# Turning a rounded numerical certificate into a proof: one Cl–O σ bond and one unpaired electron of HOO···Cl···BeH with Cl 1.72 Å from O2 and 4.16 Å from Be

The reacting complex HOO···Cl···BeH, with Cl 1.72 Å from O2 and 4.16 Å from Be, in a straight line. We keep 3 electrons in 3 localized ROHF/6-31G orbitals of the doublet, and freeze the other 36. Filled in the mean field: 1 = σ(Cl–O2). Half filled: 2 = sp(Be). Empty: 3 = σ*(Cl–O2).

H = Σ h_pq E_pq + ½ Σ (pq|rs) (E_pq E_rs − δ_qr E_ps), where E_pq = a†_p↑ a_q↑ + a†_p↓ a_q↓. It is defined by these rounded integrals, in units of 10 millihartree, with h_pq = h_qp and (pq|rs) = (qp|rs) = (rs|pq). Any others are zero.
h11 = −164, h22 = −56, h33 = −96, h12 = −1, h13 = 8, h23 = 4
(11|11) = 66, (11|22) = 12, (11|33) = 56, (22|22) = 41, (22|33) = 14, (33|33) = 53
(13|13) = 18
(11|12) = 1, (11|13) = −10, (11|23) = −3, (22|13) = 2, (22|23) = 2, (33|12) = 1, (33|13) = −6, (33|23) = −2
(12|13) = −1, (13|23) = 1

Proved bounds are rounded outwards, and the gaps between them come from the printed numbers. Means, estimates and other approximate numbers below are rounded one at a time, so a list of them can miss its exact total in the last digit, and one that shows as zero may just be small.

Let E be the lowest energy of 3 electrons with total spin 1/2. A numerical solver can find a sum of squares that nearly equals H − L, but its output is inexact, so it proves nothing as it stands. The aim is to repair it while giving up as little of L as possible. We keep very few digits here, so that the cost of each step shows.

## A trial state

H is small enough to diagonalize numerically, so we use the ground state and its energy to choose a short trial state, allowing up to nine configurations and 30 determinants in all. For an upper bound, mix these configurations, where |2↑0⟩ means a†_1↑ a†_1↓ a†_2↑ acting on the vacuum, and so on:
φ1 = |2↑0⟩
φ2 = |0↑2⟩
φ3 = |20↑⟩
The determinant |2↑0⟩ has the energy −2·164 − 56 + 66 + 2·12 = −294. By the Slater–Condon rules, the lower triangle of ⟨φi|H + 294|φj⟩ is
φ1: 0
φ2: 18, 127
φ3: −1, 1, 30
Take ψ = 50 φ1 − 7 φ2 + 2 φ3. Then ⟨ψ|H + 294|ψ⟩ = −6485 and ⟨ψ|ψ⟩ = 2553, so E ≤ −294 − 6485/2553 ≤ −296.54.

## The solver's answer

Let e_pqrs = E_pq E_rs − δ_qr E_ps, n_p = E_pp and T_pq = E_pq + E_qp, with numbers in place of subscripts, as in e1123, let N count the electrons, and let S² be the square of their total spin. P_pp = a_p↓ a_p↑ and P_pq = a_q↓ a_p↑ + a_p↓ a_q↑ remove singlet pairs. R_pq = (√2 a_q↑ a_p↑, a_q↓ a_p↑ + a_q↑ a_p↓, √2 a_q↓ a_p↓) removes a triplet pair. S_pq = ½ a_p† σ a_q, with σ the Pauli matrices, is a spin vector. Products of vectors are summed over their components. We give the solver a small penalty, refined over three runs, that favours using fewer operators. Here we let the solver use only one-electron operators and the P and R. The solver says that H − L ≈ Σ G_XY X†Y + Z, with L = −296.57, where
Z = (N − 3)(−98.9 + 37.2 n1 − 17.6 n2 + 39 n3 + 0.8 T12 − 4.5 T13 − 3 T23) + 0.2(S² − 0.75)
vanishes on the states in question. G should be positive semidefinite, which would make the first part a sum of squares. It has these blocks, shown by their lower triangles.

Block 1:
P22: 61.6
P13: 0.1, 0
P23: 3.8, 0, 0.2

Block 2:
n1: 1.9
E12: 0.4, 0.1
E13: −3, −0.8, 20.5
E21: 0, 0, −0.2, 0
n2: −3.8, −0.8, 5.7, −0.1, 7.4
E23: −0.4, −0.1, 0.8, 0, 0.8, 0.1
E31: −0.4, −0.1, 2.9, 0, 0.8, 0.1, 0.4
E32: −0.2, 0, 0.5, 0, 0.4, 0, 0.1, 0
n3: 1.9, 0.4, −2.7, 0, −3.7, −0.4, −0.4, −0.2, 1.8

Block 3:
S11: 8
S12: 0.3, 0.1
S13: 3.1, −1.7, 58.7
S21: 0, 0, 0.6, 0
S22: −0.1, 0, −0.1, 0, 0
S23: 1, 0, 0.7, 0, 0, 0.1
S31: −0.3, 0.2, −8.2, −0.1, 0, −0.1, 1.1
S32: 0.4, 0, −0.5, 0, 0, 0, 0.1, 0
S33: −12.2, −0.6, −2.1, 0, 0.1, −1.5, 0.1, −0.6, 18.9

## What is wrong with it

First, the identity isn't exact. To find the error ε = H − L − Z − Σ G X†Y, put everything in normal order, using
P_pr†P_qs = e_pqrs + e_psrq, halved for each P with two equal indices
E_qp†E_rs = e_pqrs + δ_qr E_ps
S_qp†S_rs = ¾ δ_qr E_ps − ¼ e_pqrs − ½ e_psrq
An operator and its adjoint have the same mean in a real state, so we count them together. For example, here are a few coefficients in H, less those in Z and in each block that has them:
e1133: 56 − 76.1 − 3.8 + 23.8 = −0.1
e1322: 4 + 9 − 13 − 0.05 = −0.05
e1333: −12 + 9 + 6.2 − 3 = 0.2
e2222: 20.5 + 17.75 − 30.8 − 7.4 = 0.05
e2332: 0.2 − 0.2 − 0.1 + 0.125 = 0.025
Altogether,
ε = 0.02 + 0.025 E11 − 0.2 E12 − 0.025 E22 − 0.15 E23 + 0.075 E33 + 0.05 e1111 + 0.05 e1112 + 0.1 e1122 + 0.1 e1123 − 0.1 e1133 − 0.2 e1213 + 0.025 e1221 + 0.2 e1222 − 0.1 e1223 + 0.1 e1231 + 0.1 e1233 − 0.1 e1313 − 0.05 e1322 − 0.1 e1323 + 0.05 e1331 + 0.2 e1333 + 0.05 e2222 + 0.025 e2332 + 0.05 e2333 + 0.025 e3333

Second, an optimal G has eigenvalues at zero, and rounding pushes some of them below it. The blocks' lowest eigenvalues, rounded down and checked exactly, are −0.036, −0.092 and −0.094.

## The crudest repair

The mean of each E is at most 2 in size, and that of each e at most 4. Adding up the sizes of the coefficients gives ε ≥ 0.02 − 2·0.475 − 4·1.775 = −8.03. A block whose lowest eigenvalue is −η is at least −η Σ X†X, and each X†X is at most its largest eigenvalue:
block 1: Σ X†X ≤ 1 + 2 + 2 = 5
block 2: Σ X†X ≤ 4 + 2 + 2 + 2 + 4 + 2 + 2 + 2 + 4 = 24
block 3: Σ X†X ≤ 0.75 + 1.5 + 1.5 + 1.5 + 0.75 + 1.5 + 1.5 + 1.5 + 0.75 = 11.25
So E ≥ −296.57 − 8.03 − 5·0.036 − 24·0.092 − 11.25·0.094 = −308.0455.

## Using the number of pairs

That allows every term of ε to be as bad as the limits of 2 and 4 permit, all at once, although its mean in ψ is only about 0.34. A better way is to treat ε like a Hamiltonian. For a fixed number of particles it is a constant plus a sum over pairs, with its one-particle part shared among each particle's partners. So it is at least that constant, plus the number of singlet pairs times the lowest singlet eigenvalue of that two-particle matrix, and the same for triplets. Here the electrons form 1.5 singlet and 1.5 triplet pairs, and the 3 holes 1.5 and 1.5. With the eigenvalues rounded down,
by electrons, ε ≥ 0.02 − 1.5·0.177 − 1.5·0.108 = −0.4075
by holes, ε ≥ 0.22 − 1.5·0.237 − 1.5·0.106 = −0.2945

The same method applies to the sum of the terms −η Σ X†X, whose mean in ψ is about −1.18. By electrons, it is at least −1.5·0.603 − 1.5·0.257 = −1.29. By holes, it is at least −1.284 − 1.5·0.181 + 1.5·0.165 = −1.308. So E ≥ −296.57 − 0.2945 − 1.29 = −298.1545.

## Letting the pair blocks absorb the errors

An error only matters in the directions where G is nearly zero. Elsewhere G can absorb it for nothing. The blocks of P and R are themselves a two-particle matrix for electrons, and those of their adjoints are one for holes. So add ε, and the terms −η Σ X†X of all the other blocks, to one of these before taking its lowest eigenvalues.
With block 1, by electrons, the sum is at least 0.02 − 1.5·0.717 − 1.5·0.365 = −1.603.
So E ≥ −296.57 − 1.603 = −298.173.

## Raising only the cheap diagonal entries

Adding η to every diagonal entry of a block costs η times the mean of Σ X†X. It may be cheaper to raise only the entries that its negative directions need, and among those to prefer an X†X with a small mean in ψ.
In block 2 the means are about 3.92, 0.02, 0.04, 0.98, 1.00, 0.02, 1.96, 0.98 and 0.08. Adding 0.09 for n1, 0.16 for E12, 0.14 for E21, 0.05 for n2, 0.16 for E23, 0.07 for E31, 0.06 for E32 and 0.08 for n3 makes it positive.
In block 3 the means are about 0.00, 0.01, 0.03, 0.74, 0.75, 0.02, 1.47, 0.73 and 0.00. Adding 0.11 for S11, 0.08 for S12, 0.04 for S21, 0.04 for S22, 0.13 for S23, 0.09 for S31 and 0.09 for S32 makes it positive.
With these in place of the terms in η, the sum by electrons is at least 0.02 − 1.5·0.697 − 1.5·0.421 = −1.657. So E ≥ −296.57 − 1.657 = −298.227.

## Writing out the squares instead

Another way to make a block positive is to write it as explicit squares. Complete the square on its largest diagonal entry, round the coefficients, and repeat until only rounding errors are left. Squares are positive however they are rounded, and what is left of the block joins ε.
block 2: 20.5|E13 − 0.15 n1 − 0.04 E12 − 0.01 E21 + 0.28 n2 + 0.04 E23 + 0.14 E31 + 0.02 E32 − 0.13 n3|² + 5.79|n2 − 0.51 n1 − 0.1 E12 − 0.01 E21 + 0.1 E23 + 0.05 E32 − 0.51 n3|²
block 3: 58.7|S13 + 0.05 S11 − 0.03 S12 + 0.01 S21 + 0.01 S23 − 0.14 S31 − 0.01 S32 − 0.04 S33|² + 18.8|S33 − 0.64 S11 − 0.04 S12 + 0.01 S22 − 0.08 S23 − 0.01 S31 − 0.03 S32|² + 0.15|S11 − 0.61 S12 − 0.19 S21 + 0.13 S22 + 0.05 S23 − 0.06 S31 + 0.45 S32|²
With no terms in η, the sum by electrons is then at least 0.02 − 1.5·0.267 − 1.5·0.242 = −0.7435. So E ≥ −296.57 − 0.7435 = −297.3135.

## What each repair costs

| repair | loss from L, in millihartree |
| --- | --- |
| adding up the sizes | 115 |
| counting pairs | 15.8 |
| absorbing the errors | 16.0 |
| raising only the cheap entries | 16.6 |
| writing out the squares | 7.44 |

## Result

So, rounding outwards, −297.32 ≤ E ≤ −296.54 is proved for this Hamiltonian. The window is 0.78 wide (about 7.8 millihartree). Diagonalizing in floating point gives E ≈ −296.57, which isn't part of the proof.

# The same method for 3 electrons in 3 orbitals of HOO···Cl···BeH with Cl 1.91 Å from O2 and 2.67 Å from Be

The reacting complex HOO···Cl···BeH, with Cl 1.91 Å from O2 and 2.67 Å from Be, in a straight line. We keep 3 electrons in 3 localized ROHF/6-31G orbitals of the doublet, and freeze the other 36. Filled in the mean field: 1 = σ(O2–Cl–Be). Half filled: 2 = σ*(Cl–O2). Empty: 3 = σ*(Cl–Be).

H = Σ h_pq E_pq + ½ Σ (pq|rs) (E_pq E_rs − δ_qr E_ps), where E_pq = a†_p↑ a_q↑ + a†_p↓ a_q↓. It is defined by these rounded integrals, in units of 10 millihartree, with h_pq = h_qp and (pq|rs) = (qp|rs) = (rs|pq). Any others are zero.
h11 = −125, h22 = −108, h33 = −68, h12 = 14, h13 = 12, h23 = 6
(11|11) = 42, (11|22) = 35, (11|33) = 34, (22|22) = 62, (22|33) = 24, (33|33) = 38
(12|12) = 9, (13|13) = 8, (23|23) = 5
(11|12) = 1, (11|13) = −7, (11|23) = −3, (22|12) = −15, (22|13) = −2, (22|23) = −11, (33|12) = 5, (33|23) = 3
(12|13) = −1, (12|23) = 5, (13|23) = 3

Let E be the lowest energy of 3 electrons with total spin 1/2.

## A trial state

H is small enough to diagonalize numerically, so we use the ground state and its energy to choose a short trial state, allowing up to nine configurations and 30 determinants in all. For an upper bound, mix these configurations, where |2↑0⟩ means a†_1↑ a†_1↓ a†_2↑ acting on the vacuum, and so on:
φ1 = |2↑0⟩
φ2 = |↑↑↓⟩ − 2|↑↓↑⟩ + |↓↑↑⟩
φ3 = |0↑2⟩
φ4 = |20↑⟩
φ5 = |↑02⟩
φ6 = |↑20⟩
The determinant |2↑0⟩ has the energy −2·125 − 108 + 42 + 2·35 − 9 = −255. By the Slater–Condon rules, the lower triangle of ⟨φi|H + 255|φj⟩ is
φ1: 0
φ2: −15, 276
φ3: 8, 15, 92
φ4: 1, −60, 1, 39
φ5: −3, 18, 21, −5, 92
φ6: 0, −21, −3, −5, 5, 37
Take ψ = 50 φ1 + 4 φ2 − 5 φ3 + 5 φ4 + 2 φ5 + 2 φ6. Then ⟨ψ|H + 255|ψ⟩ = −5511 and ⟨ψ|ψ⟩ = 2654, so E ≤ −255 − 5511/2654 ≤ −257.07.

## The solver's answer

Here we let the solver use only one-electron operators and the P and R. The solver says that H − L ≈ Σ G_XY X†Y + Z, with L = −257.71, where
Z = (N − 3)(−87.4 + 22.9 n1 + 27.2 n2 + 5.7 n3 − 4.8 T12 − 6.1 T13 − 8 T23) + 5.9(S² − 0.75)
vanishes on the states in question. G should be positive semidefinite, which would make the first part a sum of squares. It has these blocks, shown by their lower triangles.

Block 1:
P11: 0.6
P22: 0.5, 1.1
P33: 4.2, 2.7, 31.8
P12: 0.4, 0.5, 2.7, 0.3
P13: 0.4, −1.9, 7, −0.1, 9.1
P23: 1.2, 0.6, 8.9, 0.7, 2.4, 2.5

Block 2:
n1: 2.3
E12: 5.1, 15.8
E13: −1.6, −2.4, 7.2
E21: 0.7, 3.1, −0.3, 0.8
n2: −4.3, −9.4, 2.7, −1.3, 7.7
E23: 1.6, 9.5, −0.2, 2.5, −3, 8.7
E31: −0.2, −0.1, 1, 0, 0.3, 0.2, 0.1
E32: 0.3, 1.4, 0.3, 0.3, −0.5, 1.2, 0.1, 0.2
n3: 2.1, 5, −1.1, 0.8, −3.8, 2, −0.1, 0.3, 1.9

Block 3:
S11: 0.1
S12: 0.6, 7.5
S13: −0.8, −6.7, 9.5
S21: −0.1, −1.5, 1.4, 0.3
S22: 0, 0, −0.4, 0, 0
S23: 0.3, 3.9, −3.6, −0.8, 0, 2
S31: 0.1, 0.8, −1.2, −0.2, 0, 0.5, 0.2
S32: 0, 0.1, −0.2, 0, 0, 0, 0, 0
S33: 0, 0.5, −0.6, −0.1, 0, 0.3, 0.1, 0, 0

## What is wrong with it

First, the identity isn't exact.
For example, here are a few coefficients in H, less those in Z and in each block that has them:
e1122: 35 − 47.15 − 0.3 + 8.6 + 3.9 = 0.05
e1123: −6 + 16 + 0.2 − 3.8 − 6.75 = −0.35
e1233: 10 + 9.6 − 4.8 − 11.6 − 3.4 = −0.2
e2233: 24 − 29.95 − 2.5 + 7.6 + 1 = 0.15
e2333: 6 + 16 − 17.8 − 4.6 + 0.45 = 0.05
Altogether,
ε = −0.065 + 0.125 E11 + 0.1 E12 + 0.25 E13 + 0.05 E22 + 0.25 E23 − 0.05 E33 − 0.05 e1112 − 0.05 e1113 + 0.05 e1122 − 0.35 e1123 − 0.1 e1133 + 0.05 e1212 − 0.3 e1213 − 0.05 e1221 + 0.05 e1223 − 0.15 e1231 + 0.05 e1232 − 0.2 e1233 − 0.1 e1322 + 0.05 e1323 − 0.075 e1331 − 0.15 e1333 − 0.025 e2222 − 0.2 e2223 + 0.15 e2233 − 0.1 e2323 + 0.05 e2333 − 0.075 e3333

Second, an optimal G has eigenvalues at zero, and rounding pushes some of them below it. The blocks' lowest eigenvalues, rounded down and checked exactly, are −0.063, −0.117 and −0.099.

## The crudest repair

Adding up the sizes of the coefficients gives ε ≥ −0.065 − 2·0.825 − 4·2.425 = −11.415. A block whose lowest eigenvalue is −η is at least −η Σ X†X, and each X†X is at most its largest eigenvalue:
block 1: Σ X†X ≤ 1 + 1 + 1 + 2 + 2 + 2 = 9
block 2: Σ X†X ≤ 4 + 2 + 2 + 2 + 4 + 2 + 2 + 2 + 4 = 24
block 3: Σ X†X ≤ 0.75 + 1.5 + 1.5 + 1.5 + 0.75 + 1.5 + 1.5 + 1.5 + 0.75 = 11.25
So E ≥ −257.71 − 11.415 − 9·0.063 − 24·0.117 − 11.25·0.099 = −273.61375.

## Using the number of pairs

That allows every term of ε to be as bad as the limits of 2 and 4 permit, all at once, although its mean in ψ is only about 0.33. A better way is to treat ε like a Hamiltonian. Here the electrons form 1.5 singlet and 1.5 triplet pairs, and the 3 holes 1.5 and 1.5. With the eigenvalues rounded down,
by electrons, ε ≥ −0.065 − 1.5·0.292 − 1.5·0.025 = −0.5405
by holes, ε ≥ 0.635 − 1.5·0.608 − 1.5·0.207 = −0.5875

The same method applies to the sum of the terms −η Σ X†X, whose mean in ψ is about −1.55. By electrons, it is at least −1.5·0.786 − 1.5·0.291 = −1.6155. By holes, it is at least −1.971 − 1.5·0.129 + 1.5·0.366 = −1.6155. So E ≥ −257.71 − 0.5405 − 1.6155 = −259.866.

## Letting the pair blocks absorb the errors

The blocks of P and R are themselves a two-particle matrix for electrons, and those of their adjoints are one for holes. So add ε, and the terms −η Σ X†X of all the other blocks, to one of these before taking its lowest eigenvalues.
With block 1, by electrons, the sum is at least −0.065 − 1.5·0.767 − 1.5·0.315 = −1.688.
So E ≥ −257.71 − 1.688 = −259.398.

## Raising only the cheap diagonal entries

In block 2 the means are about 3.84, 0.07, 0.02, 1.02, 0.99, 0.08, 1.89, 1.00 and 0.09. Adding 0.09 for n1, 0.07 for E12, 0.21 for n2, 0.1 for E31, 0.11 for E32 and 0.22 for n3 makes it positive.
In block 3 the means are about 0.03, 0.01, 0.03, 0.73, 0.74, 0.02, 1.44, 0.71 and 0.03. Adding 0.16 for S11, 0.11 for S12, 0.04 for S21, 0.13 for S22, 0.14 for S23, 0.03 for S31, 0.07 for S32 and 0.12 for S33 makes it positive.
With these in place of the terms in η, the sum by electrons is at least −0.065 − 1.5·0.773 − 1.5·0.324 = −1.7105. So E ≥ −257.71 − 1.7105 = −259.4205.

## Writing out the squares instead

block 2: 15.8|E12 + 0.32 n1 − 0.15 E13 + 0.2 E21 − 0.59 n2 + 0.6 E23 − 0.01 E31 + 0.09 E32 + 0.32 n3|² + 6.84|E13 − 0.12 n1 + 0.03 E21 + 0.19 n2 + 0.18 E23 + 0.14 E31 + 0.07 E32 − 0.05 n3|² + 2.79|E23 − 0.46 n1 + 0.2 E21 + 0.85 n2 + 0.04 E31 + 0.09 E32 − 0.35 n3|²
block 3: 9.5|S13 − 0.08 S11 − 0.71 S12 + 0.15 S21 − 0.04 S22 − 0.38 S23 − 0.13 S31 − 0.02 S32 − 0.06 S33|² + 2.71|S12 + 0.02 S11 − 0.18 S21 − 0.1 S22 + 0.49 S23 − 0.03 S31 − 0.01 S32 + 0.04 S33|²
With no terms in η, the sum by electrons is then at least −0.065 − 1.5·0.207 − 1.5·0.075 = −0.488. So E ≥ −257.71 − 0.488 = −258.198.

## What each repair costs

| repair | loss from L, in millihartree |
| --- | --- |
| adding up the sizes | 159 |
| counting pairs | 21.6 |
| absorbing the errors | 16.9 |
| raising only the cheap entries | 17.1 |
| writing out the squares | 4.88 |

## Result

So, rounding outwards, −258.20 ≤ E ≤ −257.07 is proved for this Hamiltonian. The window is 1.13 wide (about 11 millihartree). Diagonalizing in floating point gives E ≈ −257.12, which isn't part of the proof.

# The same method for one Be–Cl σ bond and one unpaired electron of HOO···Cl···BeH with Cl 2.88 Å from O2 and 2.08 Å from Be

The reacting complex HOO···Cl···BeH, with Cl 2.88 Å from O2 and 2.08 Å from Be, in a straight line. We keep 3 electrons in 3 localized ROHF/6-31G orbitals of the doublet, and freeze the other 36. Filled in the mean field: 1 = σ(Cl–Be). Half filled: 2 = p(O2). Empty: 3 = σ*(Cl–Be).

H = Σ h_pq E_pq + ½ Σ (pq|rs) (E_pq E_rs − δ_qr E_ps), where E_pq = a†_p↑ a_q↑ + a†_p↓ a_q↓. It is defined by these rounded integrals, in units of 10 millihartree, with h_pq = h_qp and (pq|rs) = (qp|rs) = (rs|pq). Any others are zero.
h11 = −147, h22 = −95, h33 = −69, h12 = 1, h13 = −10, h23 = 1
(11|11) = 58, (11|22) = 16, (11|33) = 44, (22|22) = 81, (22|33) = 14, (33|33) = 39
(13|13) = 9
(11|12) = 2, (11|13) = 8, (22|12) = −2, (22|13) = 2, (22|23) = 2, (33|12) = 1, (33|13) = 1, (33|23) = −1

Let E be the lowest energy of 3 electrons with total spin 1/2.

## A trial state

H is small enough to diagonalize numerically, so we use the ground state and its energy to choose a short trial state, allowing up to nine configurations and 30 determinants in all. For an upper bound, mix these configurations, where |2↑0⟩ means a†_1↑ a†_1↓ a†_2↑ acting on the vacuum, and so on:
φ1 = |2↑0⟩
φ2 = |0↑2⟩
The determinant |2↑0⟩ has the energy −2·147 − 95 + 58 + 2·16 = −299. By the Slater–Condon rules, the lower triangle of ⟨φi|H + 299|φj⟩ is
φ1: 0
φ2: 9, 133
Take ψ = 50 φ1 − 3 φ2. Then ⟨ψ|H + 299|ψ⟩ = −1503 and ⟨ψ|ψ⟩ = 2509, so E ≤ −299 − 1503/2509 ≤ −299.59.

## The solver's answer

Here we let the solver use only one-electron operators and the P and R. The solver says that H − L ≈ Σ G_XY X†Y + Z, with L = −299.64, where
Z = (N − 3)(−99.9 + 31.3 n1 + 10.7 n2 + 28.8 n3 − 0.1 T12 + 1.7 T13 + 0.7 T23) + 0.2(S² − 0.75)
vanishes on the states in question. G should be positive semidefinite, which would make the first part a sum of squares. It has these blocks, shown by their lower triangles.

Block 1:
P11: 0
P22: 0.1, 8.1
P33: 0, 0.1, 0
P12: 0, 0.1, 0, 0
P13: 0, 0.2, 0, 0, 0
P23: 0, 0.3, 0, 0, 0, 0

Block 2:
n1: 6.5
E12: 1.3, 0.3
E13: −0.1, −0.3, 12.5
E21: −0.3, −0.1, 0, 0
n2: −12.9, −2.6, 0.3, 0.5, 25.9
E23: −0.8, −0.2, 0.6, 0, 1.5, 0.1
E31: 0, 0, 0.9, 0, 0, 0, 0.1
E32: 0.3, 0.1, 0, 0, −0.5, 0, 0, 0
n3: 6.4, 1.3, −0.3, −0.2, −12.7, −0.8, 0, 0.3, 6.3

Block 3:
S11: 11.6
S12: −1.2, 0.1
S13: −8.8, 0.9, 72.1
S21: −0.2, 0, 0, 0
S22: 0, 0, 0.2, 0, 0
S23: −0.8, 0.1, −0.9, 0, 0, 0.1
S31: 0.4, 0, −4.9, 0, 0, 0.1, 0.3
S32: −0.2, 0, 0, 0, 0, 0, 0, 0
S33: −14.7, 1.5, 0.4, 0.2, −0.1, 1.3, 0.2, 0.3, 20.6

## What is wrong with it

First, the identity isn't exact.
For example, here are a few coefficients in H, less those in Z and in each block that has them:
e1112: 4 + 0.2 − 2 − 2.1 = 0.1
e1113: 16 − 3.4 + 0.2 − 12.6 = 0.2
e1122: 16 − 41.9 + 25.8 + 0.05 = −0.05
e1222: −4 + 0.2 − 0.2 + 4.2 = 0.2
e1322: 4 − 3.4 − 0.6 + 0.1 = 0.1
Altogether,
ε = 0.09 − 0.175 E11 − 0.2 E12 − 0.1 E13 − 0.125 E22 − 0.15 E33 + 0.05 e1111 + 0.1 e1112 + 0.2 e1113 − 0.05 e1122 + 0.05 e1133 + 0.1 e1212 − 0.075 e1221 + 0.2 e1222 + 0.05 e1231 + 0.15 e1232 − 0.05 e1233 − 0.15 e1313 + 0.1 e1322 + 0.15 e1323 + 0.05 e1332 + 0.1 e1333 − 0.1 e2323 + 0.025 e2332

Second, an optimal G has eigenvalues at zero, and rounding pushes some of them below it. The blocks' lowest eigenvalues, rounded down and checked exactly, are −0.02, −0.13 and −0.078.

## The crudest repair

Adding up the sizes of the coefficients gives ε ≥ 0.09 − 2·0.75 − 4·1.75 = −8.41. A block whose lowest eigenvalue is −η is at least −η Σ X†X, and each X†X is at most its largest eigenvalue:
block 1: Σ X†X ≤ 1 + 1 + 1 + 2 + 2 + 2 = 9
block 2: Σ X†X ≤ 4 + 2 + 2 + 2 + 4 + 2 + 2 + 2 + 4 = 24
block 3: Σ X†X ≤ 0.75 + 1.5 + 1.5 + 1.5 + 0.75 + 1.5 + 1.5 + 1.5 + 0.75 = 11.25
So E ≥ −299.64 − 8.41 − 9·0.02 − 24·0.13 − 11.25·0.078 = −312.2275.

## Using the number of pairs

That allows every term of ε to be as bad as the limits of 2 and 4 permit, all at once, although its mean in ψ is only about −0.29. A better way is to treat ε like a Hamiltonian. Here the electrons form 1.5 singlet and 1.5 triplet pairs, and the 3 holes 1.5 and 1.5. With the eigenvalues rounded down,
by electrons, ε ≥ 0.09 − 1.5·0.405 − 1.5·0.251 = −0.894
by holes, ε ≥ −0.61 − 1.5·0.239 + 1.5·0.043 = −0.904

The same method applies to the sum of the terms −η Σ X†X, whose mean in ψ is about −1.50. By electrons, it is at least −1.5·0.749 − 1.5·0.267 = −1.524. By holes, it is at least −1.74 − 1.5·0.169 + 1.5·0.313 = −1.524. So E ≥ −299.64 − 0.894 − 1.524 = −302.058.

## Letting the pair blocks absorb the errors

The blocks of P and R are themselves a two-particle matrix for electrons, and those of their adjoints are one for holes. So add ε, and the terms −η Σ X†X of all the other blocks, to one of these before taking its lowest eigenvalues.
With block 1, by electrons, the sum is at least 0.09 − 1.5·1.078 − 1.5·0.517 = −2.3025.
So E ≥ −299.64 − 2.3025 = −301.9425.

## Raising only the cheap diagonal entries

In block 2 the means are about 3.99, 0.00, 0.01, 1.00, 1.00, 0.00, 1.99, 1.00 and 0.01. Adding 0.01 for n1, 0.24 for E12, 0.17 for E21, 0.5 for E23, 0.13 for E32 and 0.27 for n3 makes it positive.
In block 3 the means are about 0.00, 0.00, 0.01, 0.75, 0.75, 0.00, 1.49, 0.75 and 0.00. Adding 0.17 for S11, 0.21 for S12, 0.03 for S21, 0.03 for S22, 0.11 for S23, 0.07 for S31 and 0.02 for S32 makes it positive.
With these in place of the terms in η, the sum by electrons is at least 0.09 − 1.5·1.58 − 1.5·0.734 = −3.381. So E ≥ −299.64 − 3.381 = −303.021.

## Writing out the squares instead

block 2: 25.9|n2 − 0.5 n1 − 0.1 E12 + 0.01 E13 + 0.02 E21 + 0.06 E23 − 0.02 E32 − 0.49 n3|² + 12.5|E13 − 0.02 E12 + 0.05 E23 + 0.07 E31 − 0.01 n3|²
block 3: 72.1|S13 − 0.12 S11 + 0.01 S12 − 0.01 S23 − 0.07 S31 + 0.01 S33|² + 20.6|S33 − 0.71 S11 + 0.07 S12 + 0.01 S21 + 0.06 S23 + 0.01 S31 + 0.01 S32|² + 0.18|S11 − 0.51 S12 − 0.3 S21 − 0.05 S23 − 0.33 S31 − 0.3 S32|²
With no terms in η, the sum by electrons is then at least 0.09 − 1.5·0.501 − 1.5·0.247 = −1.032. So E ≥ −299.64 − 1.032 = −300.672.

## What each repair costs

| repair | loss from L, in millihartree |
| --- | --- |
| adding up the sizes | 126 |
| counting pairs | 24.2 |
| absorbing the errors | 23.0 |
| raising only the cheap entries | 33.8 |
| writing out the squares | 10.3 |

## Result

So, rounding outwards, −300.68 ≤ E ≤ −299.59 is proved for this Hamiltonian. The window is 1.09 wide (about 11 millihartree). Diagonalizing in floating point gives E ≈ −299.64, which isn't part of the proof.